Exact dimer ground states of a spin-(½, ½, 1, 1) chain with two dimers per cell

Each cell n ∈ ℤ has spins aₙ, bₙ, cₙ and dₙ of lengths ½, ½, 1 and 1 (ħ = 1), in that order. With Tₙ = aₙ + bₙ and Uₙ = cₙ + dₙ,

H = D + λV, D = Σₙ [0.5 Tₙ² + 0.5 Uₙ²], V = Σₙ [cₙ·Tₙ + 2 bₙ·Uₙ + 2 bₙ₊₁·Uₙ + cₙ₊₁·Uₙ].

Singlets on these dimers have energy 0. Bracket the range −λ₋ ≤ λ ≤ λ₊ in which no state is lower.

Bounds are rounded outwards (lower ones down, upper ones up), but values after ≈ are rounded to the nearest. Percentages come from the printed bounds.

If C is a spin, or a sum of spins, outside a dimer of total spin T, and has length at most ℓ, then −r T²/2 ≤ C·T ≤ ℓ T²/2, with r = 1 for ℓ = ½ and ℓ + 1 otherwise, the triplet being the worst case. H ≥ 0 as long as each dimer's term in D pays for its terms in λV.

For λ > 0, the terms of V, grouped by dimer, obey cₙ·Tₙ ≥ −2 Tₙ²/2 and (bₙ + bₙ₊₁ + cₙ₊₁)·Uₙ + (bₙ + bₙ₊₁)·Uₙ ≥ −(3 + 2) Uₙ²/2, so λ₊ ≥ 1/5.

Any state with ⟨λV⟩ < 0 wins once |λ| > ⟨D⟩/|⟨V⟩|. Trial states that gained little or nothing are left out. As a product state that repeats every two cells, couple a₁ + b₁ (spin 1) with c₁ to a singlet, so that, for example, ⟨a₁·c₁⟩ = −1; couple d₁ with b₂ to total spin ½, pointing up, so that ⟨d₁·b₂⟩ = −1, ⟨dᶻ₁⟩ = 2/3 and ⟨bᶻ₂⟩ = −1/6; couple a₂ + d₂ (spin 3/2) with c₂ to total spin ½, pointing up, so that ⟨a₂·c₂⟩ = −5/6, ⟨c₂·d₂⟩ = −5/3, ⟨aᶻ₂⟩ = 5/18, ⟨dᶻ₂⟩ = 5/9 and ⟨cᶻ₂⟩ = −1/3. Per cell this has ⟨D⟩ = 109/54 and ⟨V⟩ = −191/54, so λ₊ ≤ 109/191 ≈ 0.5707. The best state of a finite run, with singlets elsewhere, gives λ₊ ≤ 0.5646 on a₁…d₁ (total spin 1), 0.4510 on a₁…b₂ (1), 0.4078 on a₁…d₂ (1) and 0.4009 on a₁…b₃ (1). Matrix-product states of bond dimension χ give λ₊ ≤ 0.6738/1.7013 ≤ 0.3961 (χ = 8) and 0.6783/1.7218 ≤ 0.394 (χ = 16). Sharing each term among its copies in a cluster, equally or optimally, gives these lower bounds on λ₊:

best cluster tried of each length | equal shares | optimized | short of 0.394 by | time
c₁…d₂ | 0.335 | 0.355 | 9.9% | 0.05 s
c₁…a₃ | 0.335 | 0.355 | 9.9% | 0.07 s
c₁…b₃ | 0.264 | 0.355 | 9.9% | 0.1 s
c₁…c₃ | 0.232 | 0.360 | 8.6% | 1 s
b₁…c₃ | 0.303 | 0.360 | 8.6% | 9 s

So 0.36 ≤ λ₊ ≤ 0.394. The lower bound comes from the row c₁…c₃, and the upper from the state with χ = 16, by separate certificates that are not printed.

For λ < 0, the terms of −V, grouped by dimer, obey −cₙ·Tₙ ≥ −Tₙ²/2 and −(bₙ + bₙ₊₁ + cₙ₊₁)·Uₙ − (bₙ + bₙ₊₁)·Uₙ ≥ −(2 + 1) Uₙ²/2, so λ₋ ≥ 1/3. H is also the sum of the translates of

0.5 T₂² + 0.275 U₁² + 0.225 U₂² + λ[c₂·T₂ + 2 b₂·U₂ + 2 b₂·U₁ + c₂·U₁],

which on c₁…d₂ first turns negative at |λ| = 0.4738 for total spin 1, 0.4693 for 2, 0.5281 for 3 and 0.5443 for 4 (and no sooner for any other), so λ₋ ≥ 0.469.

As a product state that repeats every cell, point a₁, b₁, c₁, d₁ up. Per cell this has ⟨D⟩ = 4 and ⟨V⟩ = 7, so λ₋ ≤ 4/7 ≈ 0.5714. Matrix-product states give λ₋ ≤ 1.3967/2.8371 ≤ 0.4923 (χ = 8) and 1.3272/2.7145 ≤ 0.489 (χ = 16). Clusters give these lower bounds on λ₋:

best cluster tried of each length | equal shares | optimized | short of 0.489 by | time
c₁…d₂ | 0.449 | 0.469 | 4.1% | 0.07 s
c₁…a₃ | 0.449 | 0.469 | 4.1% | 0.1 s
a₁…d₂ | 0.361 | 0.471 | 3.7% | 0.3 s
a₁…a₃ | 0.361 | 0.471 | 3.7% | 1 s
a₁…b₃ | 0.410 | 0.471 | 3.7% | 4 s

So 0.471 ≤ λ₋ ≤ 0.489. The lower bound comes from the row a₁…d₂, and the upper from the state with χ = 16, by separate certificates that are not printed.